Casimir bounds for spins 3/2 on a centred wheel with 10 spokes

All 11 sites have spin s = 3/2. H = Σ J Sᵢ·Sⱼ over 20 bonds:
J = 3 on 1–11, 4–11, 5–11, 6–11, 7–11, 8–11, 9–11, 10–11
J = 2 on 2–3, 7–8
J = 1 on 1–2, 1–10, 2–11, 3–4, 3–11, 4–5, 5–6, 6–7, 8–9, 9–10
Bound E₀, the lowest of its 4,194,304 energies, by splitting H into solvable pieces.

Bounds are rounded outwards (lower ones down, upper ones up). Gaps, the slack and its shares come from the printed numbers.

If H is a sum of pieces, E₀ is at least the sum of their lowest eigenvalues. S(A) sums the spins on the sites A, so S(A)² = Σ s(s+1) + 2Σ Sᵢ·Sⱼ. Two such spins of sizes a and b, coupled to c (written a ⊗ b → c), have S(A)·S(B) = [c(c+1) − a(a+1) − b(b+1)]/2. Images are under (1 4)(2 3)(5 10)(6 9)(7 8).

Minimizing each bond, E₀ ≥ −10×(3/2)×(3/2 + 1) − 8×3×(3/2)×(3/2 + 1) − 2×2×(3/2)×(3/2 + 1) = −142.5. That would need S₁₁·S(1…10) = −10×3.75 = −37.5, below its minimum −24.

A star is a site with some of its neighbours. A linear program shares the couplings among stars:
  S₁₁·S(1…10) ≥ −(3/2)×(15 + 1) = −24
  2 S₁₁·S(1,4…10) ≥ −2×(3/2)×(12 + 1) = −39
  S₂·S(1,3) ≥ −(3/2)×(3 + 1) = −6; likewise S₃·S(2,4)
  S₅·S(4,6) ≥ −(3/2)×(3 + 1) = −6; likewise S₁₀·S(1,9)
  S₇·S(6,8) ≥ −(3/2)×(3 + 1) = −6; likewise S₈·S(7,9)
Pairs in several pieces get their full J: 2 + 1 = 3 on 1–11, 5–11, 6–11, 7–11; 2×1 = 2 on 2–3, 7–8 (and pairs equivalent by symmetry). So E₀ ≥ −24 − 39 − 2×6 − 2×6 − 2×6 = −99. No weights do better: ⟨Sᵢ·Sⱼ⟩ = −2.25 on 1–2, 1–11, 2–11, 3–4, 3–11, 4–11, 5–11, 6–7, 7–11, 8–9, 8–11, 10–11; −3 on 1–10, 4–5, 5–6, 6–11, 9–10, 9–11; −3.75 on 2–3, 7–8 obeys all such inequalities at this energy. But it makes S(2,3,11)² = 11.25 + 2×(−3.75 − 2×2.25) = −5.25, below its minimum 0.75.

Adding triangles:
  S₁₁·S(1,4,5,6,9,10) ≥ −(3/2)×(9 + 1) = −15
  0.5 S(1,2,11)² ≥ 0.5×(1/2)×(3/2) = 0.375; likewise S(3,4,11)²
  0.5 S(1,10,11)² ≥ 0.5×(1/2)×(3/2) = 0.375; likewise S(4,5,11)²
  0.5 S(5,6,11)² ≥ 0.5×(1/2)×(3/2) = 0.375; likewise S(9,10,11)²
  0.5 S(6,7,11)² ≥ 0.5×(1/2)×(3/2) = 0.375; likewise S(8,9,11)²
  S(7,8,11)² ≥ (1/2)×(3/2) = 0.75
  2 S₂·S₃ ≥ −2×(3/2)×(3/2 + 1) = −7.5
Pairs in several pieces get their full J: 3×1 = 3 on 1–11, 5–11, 6–11; 2 + 1 = 3 on 7–11 (and pairs equivalent by symmetry). Subtract the squares' s(s+1) terms, 15×3.75 = 56.25. So E₀ ≥ −15 + 2×0.375 + 2×0.375 + 2×0.375 + 2×0.375 + 0.75 − 7.5 − 56.25 = −75. Bicliques such as S(1,3)·S(2,11) gain nothing.

Any state's mean energy bounds E₀ from above. A collinear state with 2, 11 down frustrates 1–10, 2–11, 3–4, 4–5, 5–6, 6–7, 7–8, 8–9, 9–10 and gives −8×6.75 − 4.5 − 2×2.25 + 8×2.25 + 4.5 = −40.5. In a coupled state Sᵢ acts as gᵢS(A) (projection theorem), with g = 1 at first. Joining A to B adds the energy K times the product S(A)·S(B), where K = Σ J gᵢgⱼ over the bonds between them:
  Align S(1,9) to 3: g = 1/2.
  Align S(4,6) to 3: g = 1/2.
  S₂ with S₃, 3/2 ⊗ 3/2 → 0: product (0 − 3.75 − 3.75)/2 = −3.75, K = 2, energy −7.5.
  S₇ with S₈, 3/2 ⊗ 3/2 → 1: product (2 − 3.75 − 3.75)/2 = −2.75, K = 2, energy −5.5; g scales by 1/2 and 1/2.
  S(1,9) with S₁₀, 3 ⊗ 3/2 → 7/2: product (15.75 − 12 − 3.75)/2 = 0, K = 2×1×(1/2) = 1, energy 0; g scales by (12 + 0)/15.75 = 16/21 and 5/21.
  S(4,6) with S₅, 3 ⊗ 3/2 → 7/2: product (15.75 − 12 − 3.75)/2 = 0, K = 2×1×(1/2) = 1, energy 0; g scales by (12 + 0)/15.75 = 16/21 and 5/21.
  S(4,5,6) with S(7,8), 7/2 ⊗ 1 → 9/2: product (24.75 − 15.75 − 2)/2 = 3.5, K = 1×(8/21)×(1/2) = 4/21, energy 2/3; g scales by (15.75 + 3.5)/24.75 = 7/9 and 2/9.
  S(1,9,10) with S(4…8), 7/2 ⊗ 9/2 → 8: product (72 − 15.75 − 24.75)/2 = 15.75, K = 1×(1/9)×(8/21) = 8/189, energy 2/3; g scales by (15.75 + 15.75)/72 = 7/16 and 9/16.
  S(1,4…10) with S₁₁, 8 ⊗ 3/2 → 13/2: product (48.75 − 72 − 3.75)/2 = −13.5, K = 4×3×(1/6) + 2×3×(5/48) + 2×3×(1/16) = 3, energy −40.5.
So E₀ ≤ −7.5 − 5.5 + 2×2/3 − 40.5 = −313/6, with S = 13/2 carried by S(1,4…11).

method | certified E₀ | relative gap to −55.470
20 bonds | ≥ −142.500 | 157%
+ 1053 stars | ≥ −99.000 | 78%
+ 10 triangles | ≥ −75.000 | 35%
+ 10 bicliques | ≥ −75.000 | 35%
+ mixtures of S(A)², S(B)², S(A)·S(B) on pairs, ≤ 6 connected sites, stars or bicliques (0.5 s) | ≥ −61.746 | 11%
SDP, ⟨O†O⟩ ≥ 0 for O linear in the spins (30 moments, <0.1 s) | ≥ −77.820 | 40%
SDP, O quadratic (820 moments, 0.8 s) | ≥ −56.360 | 1.6%
collinear | ≤ −40.500 | 27%
coupled | ≤ −52.166 | 6.0%
matrix-product state (80 multiplets kept, S = 13/2, 3 s) | ≤ −55.470 | 0

Uncertified ⟨Sᵢ·Sⱼ⟩, averaged over images, in the matrix-product state (coupled state in brackets): −1.41 (0.00) on 1–2, 0.36 (0.00) on 1–10, −2.03 (−2.25) on 1–11, −3.38 (−3.75) on 2–3, −0.03 (0.00) on 2–11, 0.08 (0.00) on 5–6, −1.86 (−1.41) on 5–11, −0.91 (0.67) on 6–7, −1.88 (−2.25) on 6–11, −2.31 (−2.75) on 7–8, −0.94 (−0.84) on 7–11. The last split's slack, −55.47 + 75 = 19.53, divides among its pieces by how far their means in that state (from unrounded correlations) exceed their minima:
piece | mean | minimum | share with images
0.5 S(1,2,11)² | 2.15 | 0.375 | 18%
S₁₁·S(1,4,5,6,9,10) | −11.55 | −15 | 18%
0.5 S(1,10,11)² | 2.1 | 0.375 | 18%
0.5 S(5,6,11)² | 1.97 | 0.375 | 16%
0.5 S(6,7,11)² | 1.9 | 0.375 | 16%
S(7,8,11)² | 2.9 | 0.75 | 11%
2 S₂·S₃ | −6.75 | −7.5 | 4%
Rounding makes the shares total 101%.